Temple and Schur bounds for Cr₃V₂ as an open chain of 5

Sites 1, 3, 5 are Cr³⁺ (s = 3/2); sites 2, 4 are V⁴⁺ (s = 1/2). H = Σ J Sᵢ·Sⱼ over 4 bonds (model values, cm⁻¹):
J = 34 on 2–3
J = 30 on 3–4
J = 11 on 1–2
J = 10 on 4–5
Bound E(S), the lowest energy of total spin S, and find the ground state's spin.

Bounds are rounded outwards (lower ones down, upper ones up), and the terms of Schur's sum are rounded up. Errors and differences come from the printed numbers.

With S(…) summing spins, H is H₀ = 30 S(2,4)·S₃ plus V = 11 S₁·S₂ + 4 S₂·S₃ + 10 S₄·S₅. If S(2,4), S(2,3,4) and S(1,2,3,4) have spins a, b and c, H₀ has Kambe's levels ε = −15 a(a+1) + 15 b(b+1) − 56.25. Piece by piece,
  4 S₂·S(1,3) ≥ −4×(1/2)×(3 + 1) = −8
  7 S₁·S₂ ≥ −7×(1/2)×(3/2 + 1) = −8.75
  10 S₄·S₅ ≥ −10×(1/2)×(3/2 + 1) = −12.5
Pairs in several pieces get their full J: 7 + 4 = 11 on 1–2. So V ≥ −8 − 8.75 − 12.5 = −29.25.

By Weyl, a sector's nth level is at least its nth ε − 29.25; ρ is this bound for n = 2. Its first Kambe state has ⟨H⟩ = η ≥ E, where each bond of V adds J × projection factors × the dot product of the groups it joins. V's squared elements w to other states follow from 6j symbols, and only nonzero ones are listed. Temple gives E ≥ η − Σw/(ρ − η) if η < ρ. The Schur complement gives E ≥ L if L < ρ and Σ w/(ε − 29.25 − L) ≤ η − L.

S = 7/2, 8 multiplets: (a, b, c) = (1, 1/2, 2) at ε = −75, (1, 3/2, 2) at −30, (1, 3/2, 3) at −30, (0, 3/2, 2) at 0, …
  η = −75 + 11×(−1/3)×(3/4) + 4×(1/2)×(−5/2) + 10×(−1/12)×3 = −85.25, and ρ = −59.25.
  To (1, 3/2, 2) at −30: w = (2×11 + 10)²×5/32 = 160
  To (1, 3/2, 3) at −30: w = 10²×15/32 = 46.875
  To (0, 3/2, 2) at 0: w = (2×11 − 10)²×3/32 = 13.5
  To (0, 3/2, 3) at 0: w = 10²×9/32 = 28.125
  Temple: E ≥ −85.25 − 248.5/26 ≥ −94.81.
  Schur: L = −92.2 works, as 160/32.95 + 46.875/32.95 + 13.5/62.95 + 28.125/62.95 ≤ 4.856 + 1.423 + 0.215 + 0.447 = 6.941 ≤ 6.95.

S = 1/2, 8 multiplets: (a, b, c) = (1, 1/2, 1) at ε = −75, (1, 1/2, 2) at −75, (1, 3/2, 1) at −30, (1, 3/2, 2) at −30, …
  η = −75 + 11×(−1/3)×(−5/4) + 4×(1/2)×(−5/2) + 10×(1/12)×(−5/2) = −77.5. The lowest ε is degenerate, so Weyl's E ≥ −104.25 stands.

S = 3/2, 13 multiplets: (a, b, c) = (1, 1/2, 1) at ε = −75, (1, 1/2, 2) at −75, (1, 3/2, 0) at −30, (1, 3/2, 1) at −30, …
  η = −75 + 11×(−1/3)×(−5/4) + 4×(1/2)×(−5/2) + 10×(1/12)×(−1) = −76.25. The lowest ε is degenerate, so Weyl's E ≥ −104.25 stands.

S = 5/2, 12 multiplets: (a, b, c) = (1, 1/2, 1) at ε = −75, (1, 1/2, 2) at −75, (1, 3/2, 1) at −30, (1, 3/2, 2) at −30, …
  η = −75 + 11×(−1/3)×(−5/4) + 4×(1/2)×(−5/2) + 10×(1/12)×(3/2) = −445/6, between −74.167 and −74.166. The lowest ε is degenerate, so Weyl's E ≥ −104.25 stands.

Diagonalization certifies −89.687 ≤ E(7/2) ≤ −89.686. Errors from that upper end, relative to η − E ≈ −85.25 + 89.686 = 4.436, with Schur and Ritz keeping the lowest Kambe states exactly:
  Weyl: ≥ −104.25 (328%)
  Temple: ≥ −94.81 (116%)
  1 state: ≥ −92.2 (57%), ≤ −85.25 (100%)
  3 states: ≥ −90.02 (7.5%), ≤ −88.88 (18%)
  5 states: ≥ −89.711 (0.56%), ≤ −89.597 (2.0%)
Second-order perturbation theory, −85.25 − 160/45 − 46.875/45 − 13.5/75 − 28.125/75 ≈ −90.40, is too low by 16% of η − E.

For other spins Weyl gives E(9/2) ≥ −59.25 from (1, 3/2, 3), E(11/2) ≥ 15.75 from (1, 5/2, 4). That leaves S = 1/2, 3/2, 5/2 and 7/2 open. With every sector diagonalized, E(7/2) ≤ −89.686 and any other spin has E ≥ −86.878, so 7/2 is lowest, by at least 2.808 cm⁻¹.